He in a trap, lowest ³Pᵉ state: a lower bound from the local energy, built term by term

Electrons 1 and 2 move around a fixed nucleus of charge 2. Their distances from it are a and b, and from each other u, and ∇ acts on the coordinates of both. A harmonic trap of frequency 1.5 pulls both towards the nucleus. E is the lowest level with orbital angular momentum 1 and even parity. In atomic units
  H = −∇²/2 + V, with V = −2/a − 2/b + 1/u + 9a²/8 + 9b²/8.
A large variational calculation gives E ≈ 4.22633 (computed). The task is to prove a lower bound without a basis set.

The configurations are |a − b| ≤ u ≤ a + b. The cosines of the triangle's angles at 1, 2 and the nucleus are c₁ = (a² + u² − b²)/(2au), c₂ = (b² + u² − a²)/(2bu) and c = (a² + b² − u²)/(2ab). The Cartesian coordinates x₁, y₁, x₂, y₂ are measured from the nucleus. The lowest state with angular momentum 0 about the z axis is unique and has no nodes beyond those that its symmetry forces, so it is χ times a function of a, b and u that is symmetric in a and b, where χ = x₁y₂ − y₁x₂. As ∇²χ = 0, ∇²(χf) = χΔf, where Δf = ∇²f + 2∇χ·∇f/χ. Then
  |∇a|² = 1, |∇b|² = 1, |∇u|² = 2, ∇a·∇b = 0, ∇a·∇u = c₁, ∇b·∇u = c₂, Δa = 4/a, Δb = 4/b, Δu = 8/u.

The local energy of φ = χ exp(−S) is
  W = Hφ/φ = V + ΔS/2 − |∇S|²/2.
For any state ψ of this form, integration by parts gives ⟨ψ|H − W|ψ⟩ = ∫|∇ψ − ψ∇φ/φ|²/2 ≥ 0, so E ≥ inf W (Barta's inequality). Here S must be finite inside the region. It may have cusps, but no kink across a surface, which would add a delta function to W. W is concave in the coefficients of S, so optimizing them is a convex problem with one constraint for each configuration, and only a few constraints are active. Adding a multiple of f to S changes W at the rate Δf/2 − ∇S·∇f. It can raise the best bound by at most its coefficient times the sum of these rates, weighted by the active constraints' Lagrange multipliers. Limits are for ε → 0⁺. Where W diverges, the constraint is that its leading coefficient is not negative, and the rates are those of that coefficient. The rates use the printed coefficients. Multipliers and optimized values are only computed. The multipliers add up to 1, apart from those where W diverges, and negligible ones are left out. “Proved” means that W ≥ the bound, with its denominators cleared, was verified rigorously for all configurations by Bernstein subdivision. Proved bounds are rounded down, and the gaps and their percentages come from the bounds and E as printed.

Start with S = α(a + b) + βu + γ(a² + b²), for which
  W = 2(α − 1)/a + 2(α − 1)/b + (4β + 1)/u + 10γ − β² + 9a²/8 + 9b²/8 − (α + 2γa)²/2 − (α + 2γb)²/2 − βc₁(α + 2γa) − βc₂(α + 2γb).
With γ = 0.55, β = −0.12 and α = 1, E ≥ 4.031 is proved, which leaves a gap of 0.20 to the computed E.
At the optimum, the active constraints are:
  (1) a = 1.14, b = 1.14, u = 1.48 (81° apart as seen from the nucleus): multiplier 1
  (2) a = 1 + ε, b = ε, u = 1 (electron 2 at the nucleus, in line on the same side of the nucleus): εW → 2α − 2, multiplier 0.44
Constraint (1) lies on a = b, where
  W = −β²(4b² − u²)/(4b²) + 4(α − 1)/b + (4β + 1)/u + 10γ + 9b²/4 − (α + 0.5βu/b + 2γb)².

Each new term comes from a scan of simple ones, with constants sized from the variational wave function. Every candidate in turn is added, with all the coefficients roughly optimized, and one is picked by how much of the gap it closes, with a penalty for a long Δf. The other candidates shown are sampled afterwards, favouring those that gain, but leaving out any that beat it or nearly tie. Pairs of the candidates shown are tried too, though some may be skipped. A pair is kept only if it looks clearly better than those tried that include the term picked and have no tiny coefficient. The search also tries dropping a term that it added earlier, or changing any constant in it. These tries are reported only when they are adopted.

Round 1. About 100 candidates are tried for a term δf, including these:
  f = ln(1 + a + b), Δf = 4/(a(1 + a + b)) + 4/(b(1 + a + b)) − 2/(1 + a + b)².
  f = au/(10 + a + u) + bu/(10 + b + u).
  f = ab/(a + b + u), Δf = (a³ − 3a²b + 3a²u − 3ab² + b³ + 3b²u)/(abu(a + b + u)).
  f = (a − u)²/(10 + a + u) + (b − u)²/(10 + b + u).
  f = (b − u)²/(1 + a)² + (a − u)²/(1 + b)².
  f = ln(1 + a) + ln(1 + b), Δf = 4/(a(1 + a)) − 1/(1 + a)² + 4/(b(1 + b)) − 1/(1 + b)².
One more from the sample is left out, because its weighted sum of rates is unreliable.
With all the coefficients optimized again:
  f | rates at (1), (2) | weighted sum | best δ | bound
  ln(1 + a + b) | −0.35, 1 | 0.09 | no gain (meaning under about 1% of what is left to gain)
  au/(10 + a + u) + bu/(10 + b + u) | −0.046, 0.18 | 0.033 | no gain
  ab/(a + b + u) | −0.28, 1 | 0.16 | 0.21 | 4.062
  (a − u)²/(10 + a + u) + (b − u)²/(10 + b + u) | 0.31, −0.38 | 0.14 | no gain
  (b − u)²/(1 + a)² + (a − u)²/(1 + b)² | 0.75, −1 | 0.31 | 0.033 | 4.042
  ln(1 + a) + ln(1 + b) | −0.61, 2 | 0.27 | 0.78 | 4.152
Keep ln(1 + a) + ln(1 + b), so that S = α(a + b) + βu + γ(a² + b²) + δ(ln(1 + a) + ln(1 + b)).
With δ = 0.8, γ = 0.704, β = −0.106 and α = 0.28, E ≥ 4.15 is proved, which leaves a gap of 0.076.
At the optimum, the active constraints are:
  (1) a = 1.06, b = 1.06, u = 1.66 (103° apart as seen from the nucleus): multiplier 0.67
  (2) a = 1.82, b = 0.47, u = 1.35 (in line on the same side of the nucleus): multiplier 0.33
Constraint (2) lies on a = b + ℓ, u = ℓ for some ℓ, where
  W = 2(α − 1)/b + (4β + 1)/ℓ + 9(b + ℓ)²/8 + 10γ + 9b²/8 + 2δ/(b(1 + b)) − δ/(2(1 + b)²) + 2δ/((1 + b + ℓ)(b + ℓ)) − δ/(2(1 + b + ℓ)²) + 2(α − 1)/(b + ℓ) − (α + β + 2γ(b + ℓ) + δ/(1 + b + ℓ))²/2 − (α − β + 2γb + δ/(1 + b))²/2.

Round 2. About 100 candidates are tried for a term ηf, including these:
  f = 1/(10 + a + b + u), Δf = −4/(a(10 + a + b + u)²) − 4/(b(10 + a + b + u)²) − 8/(u(10 + a + b + u)²) + 4(2 + c₁ + c₂)/(10 + a + b + u)³.
  f = (b − u)²/(0.3 + a) + (a − u)²/(0.3 + b).
  f = abu/(10 + a + b + u)³.
  f = ln(2 + a² + b² + u²), Δf = 4(20 + 9a² + 9b² + 6u²)/(2 + a² + b² + u²)².
One more from the sample is left out, because its weighted sum of rates is unreliable.
With all the coefficients optimized again:
  f | rates at (1), (2) | weighted sum | best η | bound
  1/(10 + a + b + u) | 0.0088, −0.011 | 0.0023 | 19 | 4.191
  (b − u)²/(0.3 + a) + (a − u)²/(0.3 + b) | 0.45, −3.6 | −0.89 | −0.0035 | 4.155
  abu/(10 + a + b + u)³ | −0.00047, 0.0017 | 0.00025 | 71 | 4.166
  ln(2 + a² + b² + u²) | −0.45, 0.097 | −0.27 | −0.12 | 4.181
Keep 1/(10 + a + b + u), so that S = α(a + b) + βu + γ(a² + b²) + δ(ln(1 + a) + ln(1 + b)) + η/(10 + a + b + u).
With η = 20, δ = 1, γ = 0.718, β = −0.001 and α = 0.254, E ≥ 4.189 is proved, which leaves a gap of 0.037.
At the optimum, the active constraints are:
  (1) a = 0.91, b = 0.91, u = 1.44 (105° apart as seen from the nucleus): multiplier 0.43
  (2) a = 1.58, b = 0.49, u = 1.09 (in line on the same side of the nucleus): multiplier 0.33
  (3) a = 1.48, b = 1.48, u = 2.7 (132° apart as seen from the nucleus): multiplier 0.24

Round 3. About 100 candidates are tried for a term ζf, including these:
  f = ab/(2 + a + b), Δf = 4a/(b(2 + a + b)) + 4b/(a(2 + a + b)) − 6a/(2 + a + b)² − 6b/(2 + a + b)² + 4ab/(2 + a + b)³.
  f = (a − b)²/(0.5 + u)², Δf = 8(a − b)/(a(0.5 + u)²) − 8(a − b)/(b(0.5 + u)²) + 4/(0.5 + u)² − 16(a − b)²/(u(0.5 + u)³) + 8(a − b)(c₂ − c₁)/(0.5 + u)³ + 12(a − b)²/(0.5 + u)⁴.
  f = (a − b)²/(5 + a + b)², Δf = 8(a − b)/(a(5 + a + b)²) − 8(a − b)/(b(5 + a + b)²) + 4/(5 + a + b)² − 8(a − b)²/(a(5 + a + b)³) − 8(a − b)²/(b(5 + a + b)³) + 12(a − b)²/(5 + a + b)⁴.
  f = abu/(10 + a + b + u)³.
  f = ln(0.2 + (a − u)²) + ln(0.2 + (b − u)²).
  f = b²/(1 + a + u) + a²/(1 + b + u).
With all the coefficients optimized again:
  f | rates at (1), (2), (3) | weighted sum | best ζ | bound
  ab/(2 + a + b) | 0.020, 0.63, −0.62 | 0.068 | 0.053 | 4.193
  (a − b)²/(0.5 + u)² | 0.53, −5.1, 0.20 | −1.4 | −0.013 | 4.199
  (a − b)²/(5 + a + b)² | 0.043, −0.13, 0.032 | −0.017 | −0.21 | 4.193
  abu/(10 + a + b + u)³ | 0.00026, 0.0014, −0.0030 | −0.00015 | −59 | 4.196
  ln(0.2 + (a − u)²) + ln(0.2 + (b − u)²) | −2.9, −11, −6.9 | −6.5 | −0.0016 | 4.198
  b²/(1 + a + u) + a²/(1 + b + u) | 0.86, −2.6, −0.38 | −0.58 | −0.021 | 4.197
Keep (a − b)²/(0.5 + u)², so that S = α(a + b) + βu + γ(a² + b²) + δ(ln(1 + a) + ln(1 + b)) + η/(10 + a + b + u) + ζ(a − b)²/(0.5 + u)².
With ζ = −0.013, η = 14, δ = 0.9, γ = 0.721, β = −0.038 and α = 0.269, E ≥ 4.198 is proved, which leaves a gap of 0.028.
At the optimum, the active constraints are:
  (1) a = 1.34, b = 1.34, u = 1.83 (86° apart as seen from the nucleus): multiplier 0.57
  (2) a = 0.65, b = 0.65, u = 1.07 (111° apart as seen from the nucleus): multiplier 0.33
  (3) a = 1.8, b = 0.5, u = 1.3 (in line on the same side of the nucleus): multiplier 0.1

Round 4. About 90 candidates are tried for a term κf, including these:
  f = u², Δf = 20.
  f = ln(10 + u²), Δf = 20/(10 + u²) − 8u²/(10 + u²)².
  f = ln(2 + a + b), Δf = 4/(a(2 + a + b)) + 4/(b(2 + a + b)) − 2/(2 + a + b)².
  f = u²/(2 + a + b), Δf = 20/(2 + a + b) − 4u²/(a(2 + a + b)²) − 4u²/(b(2 + a + b)²) − 4u(c₁ + c₂)/(2 + a + b)² + 4u²/(2 + a + b)³.
With all the coefficients optimized again:
  f | rates at (1), (2), (3) | weighted sum | best κ | bound
  u² | −1.8, 4.7, 6.5 | 1.2 | 0.0093 | 4.2065
  ln(10 + u²) | −0.21, 0.39, 0.50 | 0.059 | 0.35 | 4.2133
  ln(2 + a + b) | −0.45, 0.83, 0.059 | 0.023 | 0.45 | 4.2042
  u²/(2 + a + b) | −0.26, 0.85, 1.5 | 0.28 | 0.060 | 4.2127
Keep ln(10 + u²), so that S = α(a + b) + βu + γ(a² + b²) + δ(ln(1 + a) + ln(1 + b)) + η/(10 + a + b + u) + ζ(a − b)²/(0.5 + u)² + κ ln(10 + u²).
With κ = 0.35, ζ = −0.03, η = 0.4, δ = 0.74, γ = 0.714, β = −0.204 and α = 0.2882, E ≥ 4.213 is proved, which leaves a gap of 0.013.
At the optimum, the active constraints are:
  (1) a = 1.23, b = 1.23, u = 1.85 (98° apart as seen from the nucleus): multiplier 0.48
  (2) a = 1.64, b = 0.57, u = 1.63 (79° apart as seen from the nucleus): multiplier 0.35
  (3) a = 0.64, b = 0.64, u = 0.71 (67° apart as seen from the nucleus): multiplier 0.17

Round 5. The term 1/(10 + a + b + u) now adds little, as the others alone can reach 4.2133.
Drop it, so that S = α(a + b) + βu + γ(a² + b²) + δ(ln(1 + a) + ln(1 + b)) + ζ(a − b)²/(0.5 + u)² + κ ln(10 + u²).
With κ = 0.36, ζ = −0.03, δ = 0.74, γ = 0.714, β = −0.209 and α = 0.2863, E ≥ 4.2128 is proved, which leaves a gap of 0.014.
At the optimum, the active constraints are:
  (1) a = 1.24, b = 1.24, u = 1.85 (96° apart as seen from the nucleus): multiplier 0.48
  (2) a = 1.64, b = 0.56, u = 1.65 (81° apart as seen from the nucleus): multiplier 0.35
  (3) a = 0.65, b = 0.65, u = 0.71 (66° apart as seen from the nucleus): multiplier 0.17

Round 6. About 90 candidates are tried for a term ηf, including these:
  f = (a − b)²/(2 + u)², Δf = 8(a − b)/(a(2 + u)²) − 8(a − b)/(b(2 + u)²) + 4/(2 + u)² − 16(a − b)²/(u(2 + u)³) + 8(a − b)(c₂ − c₁)/(2 + u)³ + 12(a − b)²/(2 + u)⁴.
  f = a²/(10 + a + b + u) + b²/(10 + a + b + u).
  f = a²/(3 + a + b + u) + b²/(3 + a + b + u).
  f = ab/(a + b + u).
  f = ln(1 + a + u) + ln(1 + b + u), Δf = 4/(a(1 + a + u)) + 8/(u(1 + a + u)) − (3 + 2c₁)/(1 + a + u)² + 4/(b(1 + b + u)) + 8/(u(1 + b + u)) − (3 + 2c₂)/(1 + b + u)².
  f = ln(5 + a² + u²) + ln(5 + b² + u²), Δf = 30/(5 + a² + u²) − 4a²/(5 + a² + u²)² − 8u²/(5 + a² + u²)² − 8auc₁/(5 + a² + u²)² + 30/(5 + b² + u²) − 4b²/(5 + b² + u²)² − 8u²/(5 + b² + u²)² − 8buc₂/(5 + b² + u²)².
  f = (a − b)²/(5 + u)², Δf = 8(a − b)/(a(5 + u)²) − 8(a − b)/(b(5 + u)²) + 4/(5 + u)² − 16(a − b)²/(u(5 + u)³) + 8(a − b)(c₂ − c₁)/(5 + u)³ + 12(a − b)²/(5 + u)⁴.
With all the coefficients optimized again:
  f | rates at (1), (2), (3) | weighted sum | best η | bound
  (a − b)²/(2 + u)² | 0.13, −0.44, 0.27 | −0.046 | −0.097 | 4.2165
  a²/(10 + a + b + u) + b²/(10 + a + b + u) | −0.0966, −0.0990, 0.425 | −0.0088 | −0.23 | 4.2145
  a²/(3 + a + b + u) + b²/(3 + a + b + u) | −0.16, −0.24, 0.82 | −0.021 | −0.053 | 4.2138
  ab/(a + b + u) | −0.28, 0.52, 0.049 | 0.056 | 0.073 | 4.2159
  ln(1 + a + u) + ln(1 + b + u) | −1.18, −0.242, 4.04 | 0.036 | 0.010 | 4.2135
  ln(5 + a² + u²) + ln(5 + b² + u²) | −1.10, −0.263, 3.43 | −0.037 | −0.018 | 4.2137
  (a − b)²/(5 + u)² | 0.0426, −0.135, 0.0613 | −0.016 | −0.24 | 4.2157
Keep (a − b)²/(2 + u)², so that S = α(a + b) + βu + γ(a² + b²) + δ(ln(1 + a) + ln(1 + b)) + ζ(a − b)²/(0.5 + u)² + κ ln(10 + u²) + η(a − b)²/(2 + u)².
With η = −0.1, κ = 0.36, ζ = −0.0034, δ = 0.82, γ = 0.7277, β = −0.208 and α = 0.2187, E ≥ 4.2162 is proved, which leaves a gap of 0.010.
At the optimum, the active constraints are:
  (1) a = 1.31, b = 1.31, u = 1.97 (98° apart as seen from the nucleus): multiplier 0.47
  (2) a = 0.63, b = 0.63, u = 0.85 (85° apart as seen from the nucleus): multiplier 0.25
  (3) a = 1.64, b = 0.68, u = 1.72 (85° apart as seen from the nucleus): multiplier 0.22
  (4) a = 1.56, b = 0.45, u = 1.11 (in line on the same side of the nucleus): multiplier 0.06

Round 7. The term (a − b)²/(0.5 + u)² now adds little, as the others alone can reach 4.2161.
Drop it, so that S = α(a + b) + βu + γ(a² + b²) + δ(ln(1 + a) + ln(1 + b)) + κ ln(10 + u²) + η(a − b)²/(2 + u)².
With η = −0.116, κ = 0.35, δ = 0.84, γ = 0.73, β = −0.206 and α = 0.2047, E ≥ 4.2157 is proved, which leaves a gap of 0.011.
At the optimum, the active constraints are:
  (1) a = 1.39, b = 1.39, u = 2 (92° apart as seen from the nucleus): multiplier 0.39
  (2) a = 0.65, b = 0.65, u = 0.95 (94° apart as seen from the nucleus): multiplier 0.27
  (3) a = 1.55, b = 0.8, u = 1.85 (99° apart as seen from the nucleus): multiplier 0.25
  (4) a = 1.35, b = 0.45, u = 0.9 (in line on the same side of the nucleus): multiplier 0.09

Round 8. About 90 candidates are tried for a term ζf, including these:
  f = (b − u)/(0.3 + a) + (a − u)/(0.3 + b), Δf = 4/(b(0.3 + a)) − 8/(u(0.3 + a)) − 4(b − u)/(a(0.3 + a)²) + 2c₁/(0.3 + a)² + 2(b − u)/(0.3 + a)³ + 4/(a(0.3 + b)) − 8/(u(0.3 + b)) − 4(a − u)/(b(0.3 + b)²) + 2c₂/(0.3 + b)² + 2(a − u)/(0.3 + b)³.
  f = 1/(3 + a + b + u), Δf = −4/(a(3 + a + b + u)²) − 4/(b(3 + a + b + u)²) − 8/(u(3 + a + b + u)²) + 4(2 + c₁ + c₂)/(3 + a + b + u)³.
  f = ab/(a + b + u).
  f = 1/(3 + a + u) + 1/(3 + b + u), Δf = −4/(a(3 + a + u)²) − 8/(u(3 + a + u)²) + 2(3 + 2c₁)/(3 + a + u)³ − 4/(b(3 + b + u)²) − 8/(u(3 + b + u)²) + 2(3 + 2c₂)/(3 + b + u)³.
  f = ln(1 + a² + u²) + ln(1 + b² + u²), Δf = 30/(1 + a² + u²) − 4a²/(1 + a² + u²)² − 8u²/(1 + a² + u²)² − 8auc₁/(1 + a² + u²)² + 30/(1 + b² + u²) − 4b²/(1 + b² + u²)² − 8u²/(1 + b² + u²)² − 8buc₂/(1 + b² + u²)².
With all the coefficients optimized again:
  f | rates at (1), (2), (3), (4) | weighted sum | best ζ | bound
  (b − u)/(0.3 + a) + (a − u)/(0.3 + b) | 0.31, 0.77, 0.91, −9.5 | −0.30 | −0.0028 | 4.2167
  1/(3 + a + b + u) | 0.075, −0.14, 0.055, −0.15 | −0.0083 | −0.44 | 4.2188
  ab/(a + b + u) | −0.40, 0.26, 0.019, 0.80 | −0.0091 | no gain
  1/(3 + a + u) + 1/(3 + b + u) | 0.16, −0.25, 0.12, −0.40 | −0.011 | −0.27 | 4.2184
  ln(1 + a² + u²) + ln(1 + b² + u²) | −2.9, 5.3, −2.2, 6.7 | 0.35 | 0.0059 | 4.2175
Keep 1/(3 + a + b + u), so that S = α(a + b) + βu + γ(a² + b²) + δ(ln(1 + a) + ln(1 + b)) + κ ln(10 + u²) + η(a − b)²/(2 + u)² + ζ/(3 + a + b + u).
With ζ = −0.45, η = −0.14, κ = 0.414, δ = 0.75, γ = 0.7242, β = −0.234 and α = 0.2504, E ≥ 4.2186 is proved, which leaves a gap of 0.0077.

In all, S = 0.2504(a + b) − 0.234u + 0.7242(a² + b²) + 0.75(ln(1 + a) + ln(1 + b)) + 0.414 ln(10 + u²) − 0.14(a − b)²/(2 + u)² − 0.45/(3 + a + b + u)
gives E ≥ 4.2186. The gap is 4.0% of the first one. Optimized, all the terms give 4.2188, and leaving out one that was added earlier would give:
  without ln(1 + a) + ln(1 + b): 4.071
  without ln(10 + u²): 4.193
  without (a − b)²/(2 + u)²: 4.182